Thermal magnetization of the spin-½ transverse-field Ising antiferromagnet on the square lattice at T = 8

The infinite square lattice has a site at each integer (x,y). Bonds join sites that differ by (1,0) or (0,1). Each site has Pauli matrices X, Y, Z, and H is the sum of XᵢXⱼ over bonds and −4 Zᵢ over sites. Bound ⟨Z₁⟩, where spin 1 is on the site at (0,0), in any equilibrium state at temperature T = 8 that has all of H's symmetries.

Bounds are rounded outwards (lower ones down, upper ones up), unless marked "about". Gaps come from the printed numbers.

In equilibrium no local operator a can lower the free energy, which gives the energy–entropy balance ⟨a†[H,a]⟩/T ≥ ⟨a†a⟩ ln(⟨a†a⟩/⟨aa†⟩). The right side is convex, and so at least its tangent (1 + t)⟨a†a⟩ − c⟨aa†⟩ whenever c ≥ eᵗ.

Number the nearby sites 2 = (1,0), 3 = (−1,0), 4 = (0,1), 5 = (0,−1), 6 = (2,0), 7 = (1,1), 8 = (1,−1). Then [H, X₁] = −8iY₁ and [H, Z₁] = −2iY₁X₂ − 2iY₁X₃ − 2iY₁X₄ − 2iY₁X₅, and so on. Symmetry, with complex conjugation, reduces the averages needed below to m₁ = ⟨Z₁⟩, m₂ = ⟨X₁X₂⟩, m₃ = ⟨Y₁Y₂⟩, m₄ = ⟨Z₁Z₂⟩, m₅ = ⟨X₂X₃⟩, m₆ = ⟨X₂X₄⟩, m₇ = ⟨Z₁X₂X₃⟩ and m₈ = ⟨Z₁X₂X₄⟩. Each inequality is scaled to whole numbers.

For a lower bound:
a = X₁X₂ + Y₁Y₂ − Z₁Z₂ has ⟨a†a⟩ = 3 + 2m₂ + 2m₃ − 2m₄, ⟨aa†⟩ = 3 + 2m₂ + 2m₃ − 2m₄ and ⟨a†[H,a]⟩ = −24m₂ − 8m₅ − 16m₆, and with t = 0, c = 1 gives −3m₂ − m₅ − 2m₆ ≥ 0.
a = Z₂ − iX₁Y₂ + iY₁X₂ − Z₁ has ⟨a†a⟩ = 4 − 4m₂ − 4m₃ − 4m₄, ⟨aa†⟩ = 4 + 4m₂ + 4m₃ − 4m₄ and ⟨a†[H,a]⟩ = 8 − 32m₂ − 8m₃ − 8m₄ + 8m₅ + 16m₆, and with t = 1/2, c = 5/3 gives 5 + 26m₂ + 35m₃ − 5m₄ + 3m₅ + 6m₆ ≥ 0.
a = X₂ + iY₂ has ⟨a†a⟩ = 2 − 2m₁, ⟨aa†⟩ = 2 + 2m₁ and ⟨a†[H,a]⟩ = −16 + 16m₁ − 8m₂, and with t = −1, c = 3/8 gives −5 + 11m₁ − 4m₂ ≥ 0.
a = X₂ + iY₂ + X₁ + iY₁ has ⟨a†a⟩ = 4 − 4m₁ + 2m₂ + 2m₃, ⟨aa†⟩ = 4 + 4m₁ + 2m₂ + 2m₃ and ⟨a†[H,a]⟩ = −32 + 28m₁ − 32m₂ − 16m₃ + 4m₄ − 4m₇ − 8m₈, and with t = −1, c = 3/8 gives −10 + 20m₁ − 13m₂ − 5m₃ + 2m₄ − 2m₇ − 4m₈ ≥ 0.
Stationarity, ⟨[H, X₁Y₂]⟩ = 0, gives m₁ + 4m₂ − 4m₃ + m₇ + 2m₈ = 0.
Added with weights 9, 3, 3, 8, 16, these make −80 + 209m₁ − m₂ + m₃ + m₄ ≥ 0. As no m exceeds 1 in size, m₁ ≥ 7/19, about 0.368.

For an upper bound:
a = X₂ − iY₂ has ⟨a†a⟩ = 2 + 2m₁, ⟨aa†⟩ = 2 − 2m₁ and ⟨a†[H,a]⟩ = 16 + 16m₁ − 8m₂, and with t = 3/2, c = 9/2 gives 6 − 12m₁ − m₂ ≥ 0.
As no m exceeds 1 in size, m₁ ≤ 7/12, about 0.583.

Imposing this for every a on k connected sites, at 12 equally spaced t up to ±1.1, with stationarity and positive density matrices on k + 1 sites, is a semidefinite program. Gaps are relative to the last interval's midpoint, 0.449.
k | shapes of k sites | unknown averages | m₁ ≥ | m₁ ≤ | gap | time
1 | 1 | 4 | 0.265 | 0.554 | 64% | 0.09 s
2 | 1 | 20 | 0.410 | 0.476 | 15% | 0.1 s
3 | 2 | 127 | 0.425 | 0.472 | 10% | 2 s

At k = 3, the range is [−0.980, 0.980] without the balance inequalities, [0.425, 0.956] with only the negative t, [0.305, 0.472] with only the positive t, and [0.421, 0.479] with four t up to ±0.9. Leaving out stationarity gives [0.413, 0.473]. At other temperatures, with the t spaced to suit, it is [0.122, 0.126] at T = 32, [0.237, 0.250] at T = 16, [0.633, 0.766] at T = 4 and [0.763, 0.955] at T = 2.